Concavity between exact solutions for a quadratic-plus-sextic potential in five dimensions

(a) A particle in five dimensions has H = −∇² + V with V = r⁶ − 9r² (ħ²/2m = 1). E₀ is its lowest energy. Enclose E₀ using nearby potentials whose lowest states are known in closed form.
(b) A particle in five dimensions has H = −∇² + V with V = r⁶ − 15r² (ħ²/2m = 1). E₀ is its lowest energy with angular momentum ℓ = 3. The rest is as in (a).

Bounds, including those on roots, are rounded outwards (lower ones down, upper ones up). Gaps and percentages come from the rounded numbers as printed.

(a) The ground state has no node, so work among radial states. Here ∇²ψ = ψ″ + 4ψ′/r, with weight r⁴.

Let λ be the coefficient of r² in V, here −9. The lowest level E(λ) is a minimum of linear functions, so it is concave. With φ = e^(−r⁴/4),
  Hφ = [(λ + 7)r²]φ
  H(r²φ) = [(λ + 11)r⁴ − 10]φ
  H(r⁴φ) = [(λ + 15)r⁶ − 28r²]φ
At λ = −4N − 7, H keeps polynomials of degree N in r², times φ. The N + 1 eigenfunctions so found have at most N nodes, so they are the lowest.

N = 0, λ = −7: E = 0.

N = 1, λ = −11: the matrix [[0, −10], [−4, 0]] has the characteristic polynomial E² − 40, with lowest root −2√10, between −6.3246 and −6.3245.

N = 2, λ = −15: the matrix [[0, −10, 0], [−8, 0, −28], [0, −4, 0]] has the characteristic polynomial E(E² − 192), with lowest root −8√3, between −13.8565 and −13.8564.

The chord from N = 0 to 1 lies under the curve, so E₀ ≥ (1/2)(−6.3246) ≥ −3.1623. The chord from N = 2 to 1, continued, lies over it: E₀ ≤ (3/2)(−6.3245) − (1/2)(−13.8565) ≤ −2.5585.

A trial state does better. Take ψ = φ = r² e^(−3r²/2), so that ψ′/φ = 2/r − 3r. Averaging over the normalized φ², ⟨rⁿ⁺²⟩/⟨rⁿ⟩ = (n + 9)/6, so ⟨1/r²⟩ = 6/7, ⟨r²⟩ = 3/2 and ⟨r⁶⟩ = 143/24. Then
  kinetic = ⟨9r² − 12 + 4/r²⟩ = 27/2 − 12 + 24/7 = 69/14
  potential = ⟨r⁶ − 9r²⟩ = 143/24 − 27/2 = −181/24
and E₀ ≤ 69/14 − 181/24 = −439/168 < −2.6130.

So −3.1623 ≤ E₀ ≤ −2.6130, a gap of 7.4% of the zero-point energy (7.38). Numerically (uncertified) E₀ ≈ −3.01312. On the same scale the lower bound misses it by 2.0%, and the upper bounds −2.5585 and −2.6130 by 6.2% and 5.4%.

(b) Writing ψ = r³Yf(r), with Y a spherical harmonic, makes f a radial function in 11 dimensions, with ∇²f = f″ + 10f′/r and weight r¹⁰.

Let λ be the coefficient of r² in V, here −15. With φ = e^(−r⁴/4),
  Hφ = [(λ + 13)r²]φ
  H(r²φ) = [(λ + 17)r⁴ − 22]φ
  H(r⁴φ) = [(λ + 21)r⁶ − 52r²]φ
At λ = −4N − 13, H keeps polynomials of degree N in r², times φ.

N = 0, λ = −13: E = 0.

N = 1, λ = −17: the matrix [[0, −22], [−4, 0]] has the characteristic polynomial E² − 88, with lowest root −2√22, between −9.3809 and −9.3808.

N = 2, λ = −21: the matrix [[0, −22, 0], [−8, 0, −52], [0, −4, 0]] has the characteristic polynomial E(E² − 384), with lowest root −8√6, between −19.596 and −19.5959.

The chord from N = 0 to 1 lies under the curve, so E₀ ≥ (1/2)(−9.3809) ≥ −4.6905. The chord from N = 2 to 1, continued, lies over it: E₀ ≤ (3/2)(−9.3808) − (1/2)(−19.596) ≤ −4.2732.

A trial state does better. Take f = φ = r⁶ e^(−5r²/2), so that f′/φ = 6/r − 5r. Averaging over the normalized φ², ⟨rⁿ⁺²⟩/⟨rⁿ⟩ = (n + 23)/10, so ⟨1/r²⟩ = 10/21, ⟨r²⟩ = 23/10 and ⟨r⁶⟩ = 621/40. Then
  kinetic = ⟨25r² − 60 + 36/r²⟩ = 115/2 − 60 + 120/7 = 205/14
  potential = ⟨r⁶ − 15r²⟩ = 621/40 − 69/2 = −759/40
and E₀ ≤ 205/14 − 759/40 = −1213/280 < −4.3321.

So −4.6905 ≤ E₀ ≤ −4.3321, a gap of 2.0% of the height above the bottom of the well (17.8). Numerically (uncertified) E₀ ≈ −4.58643. On the same scale the lower bound misses it by 0.58%, and the upper bounds −4.2732 and −4.3321 by 1.8% and 1.4%.